Pairing of 19 active spin-½ fermions in an evenly spaced ladder of 4-fold levels: quasi-spin bounds

The model keeps six levels at ε = 0, 1, 2, 3, 4, 5 (in model units), with room for 2, 2, 2, 2, 2, 2 time-reversed pairs. Of the 19 spin-½ fermions, one in level 4 stays unpaired (seniority 1), and its fixed energy 3 is left out. With p_j pairs in level j, and S₊ = Σ S_j₊ creating a pair in any state,
H = 2 p₂ + 4 p₃ + 6 p₄ + 8 p₅ + 10 p₆ − G S₊S₋, G = 1.
Bound the lowest energy E in this sector.

Bounds are rounded outwards (lower ones down, upper ones up), and the terms that go into them to the safe side. Gaps come from the printed numbers, unless stated otherwise.

Blocking leaves Ω = 2, 2, 2, 1, 2, 2 places for 9 pairs. The levels are quasi-spins 1, 1, 1, 1/2, 1, 1, with S_j₊S_j₋ = p_j(Ω_j − p_j + 1). The Fermi sea p = (2, 2, 2, 1, 2, 0) gives E ≤ 34 − 1·(2·1 + 2·1 + 2·1 + 1·1 + 2·1) = 25. The total quasi-spin is ≤ 11/2, so its Casimir gives S₊S₋ ≤ 9·3 = 27 and E ≥ 34 − 1·27 = 7. The state φ that attains 27 fills each level to 9/11, and has energy (9/11)·54 − 27 ≤ 17.19.

Schur complement. The state φ draws 9 of 11 places without replacement, so its energy variance is (9·2/10)·[404/11 − (54/11)²] ≤ 22.731. Orthogonal to φ the quasi-spin is ≤ 9/2, so S₊S₋ ≤ 8·2 and H ≥ 34 − 1·16 = 18. With φ's energy rounded down, the lower root of (17.181 − E)(18 − E) = 22.731 gives E ≥ 12.80.

Hole pairs as bosons. The full levels have Σ 2ε_jΩ_j = 54, and S₊S₋ = S₋S₊ + 7. Since Ω_j − p_j ≥ S_j₋S_j₊/Ω_j, Cauchy–Schwarz shows that each of the 2 missing pairs takes away at most z, for any z > 10 with G Σ Ω_j/(z − 2ε_j) ≤ 1. At z = 17.037 that sum is 1·(2/17.037 + 2/15.037 + 2/13.037 + 1/11.037 + 2/9.037 + 2/7.037) < 1, so E ≥ 54 − 7 − 2·17.037 ≥ 12.92.

Two-level pieces. Write H as a sum of five pieces, each with one step of the spectrum and a share of G, so that E is at least the sum of their minima. With q pairs above level k, a piece is tridiagonal in q, for two quasi-spins that Perron–Frobenius makes maximal.
k | piece | quasi-spins | q | lowest ≥
1 | 2 q − 0.06 S₊S₋ | 1, 9/2 | 7 to 9 | 12.570
2 | 2 q − 0.17 S₊S₋ | 2, 7/2 | 5 to 7 | 6.216
3 | 2 q − 0.24 S₊S₋ | 3, 5/2 | 3 to 5 | 1.046
4 | 2 q − 0.27 S₊S₋ | 7/2, 2 | 2 to 4 | −1.352
5 | 2 q − 0.26 S₊S₋ | 9/2, 1 | 0 to 2 | −4.262
Piece 1 has diagonal (12.62, 14.92, 17.46) and off-diagonal −0.06·(√32, √18). Shifted by −12.570, its pivots are 0.0500, 0.0460, 3.5 > 0.
Piece 2 has diagonal (6.77, 8.94, 11.79) and off-diagonal −0.17·(√48, √42). Shifted by −6.216, its pivots are 0.554, 0.220, 0.057 > 0.
Piece 3 has diagonal (2.4, 3.68, 5.92) and off-diagonal −0.24·(√48, √50). Shifted by −1.046, its pivots are 1.35, 0.592, 0.0095 > 0.
Summing all five, E ≥ 14.21.

Barta. No off-diagonal element of H is positive, so E is at least the least local energy Hψ/ψ of any ψ > 0. With the amplitude Π x_j^p_j on each placement of the 9 pairs, Hψ/ψ = Σ 2ε_j p_j − G[9 + (Σ p_j/x_j)(Σ (Ω_j − p_j) x_j)]. For x = 1, 0.883, 0.765, 0.649, 0.53, 0.413, the five lowest of the 20 fillings p and the highest are
(2, 0, 2, 1, 2, 2): 50 − 1·(9 + 14.7715·1.766) ≥ 14.913
(0, 2, 2, 1, 2, 2): 54 − 1·(9 + 15.0365·2) ≥ 14.927
(2, 2, 2, 1, 2, 0): 34 − 1·(9 + 12.1939·0.826) ≥ 14.927
(2, 2, 0, 1, 2, 2): 46 − 1·(9 + 14.4221·1.53) ≥ 14.934
(1, 1, 2, 1, 2, 2): 52 − 1·(9 + 14.904·1.883) ≥ 14.935
(1, 2, 2, 1, 2, 1): 44 − 1·(9 + 13.6152·1.413) ≥ 15.761
So E ≥ 14.913.

The projected BCS state (S₁₊ + 0.88 S₂₊ + 0.75 S₃₊ + 0.63 S₄₊ + 0.51 S₅₊ + 0.41 S₆₊)⁹|blocked⟩/9! has a squared norm of about 0.0573, the t⁹ coefficient of (1 + t)² (1 + 0.7744 t)² (1 + 0.5625 t)² (1 + 0.3969 t) (1 + 0.2601 t)² (1 + 0.1681 t)². It has ⟨p⟩ ≈ 1.85, 1.81, 1.75, 0.825, 1.49, 1.27 and, from unrounded values, Σ 2ε_j⟨p_j⟩ ≤ 40.21752 and ⟨S₊S₋⟩ ≥ 25.07117, so E ≤ 40.21752 − 1·25.07117 ≤ 15.1464. Barta's least and greatest local energies Hψ/ψ for a converged ψ > 0 (20 components, 10 ms) give 15.1438 ≤ E ≤ 15.1439, with ⟨p⟩ ≈ 1.85, 1.81, 1.75, 0.825, 1.50, 1.27. That upper bound is a gain of 9.8561 on the sea, of which this projected state misses 0.025%.

The column G = 1 gives the gap from each lower bound above to 15.1439, as a share of that gain. The other two use their own gains, and retuned, unrounded bounds.
method | G = 0.25 | G = 1 | G = 4 | time
Casimir | 875% | 83% | 16% | <1 ms
Schur | 784% | 24% | 0.23% | <1 ms
bosons | 155% | 23% | 11% | 0.1 s
two-level pieces | 134% | 9.5% | 0.47% | 0.1 s
Barta | 47% | 2.3% | 0.091% | 20 ms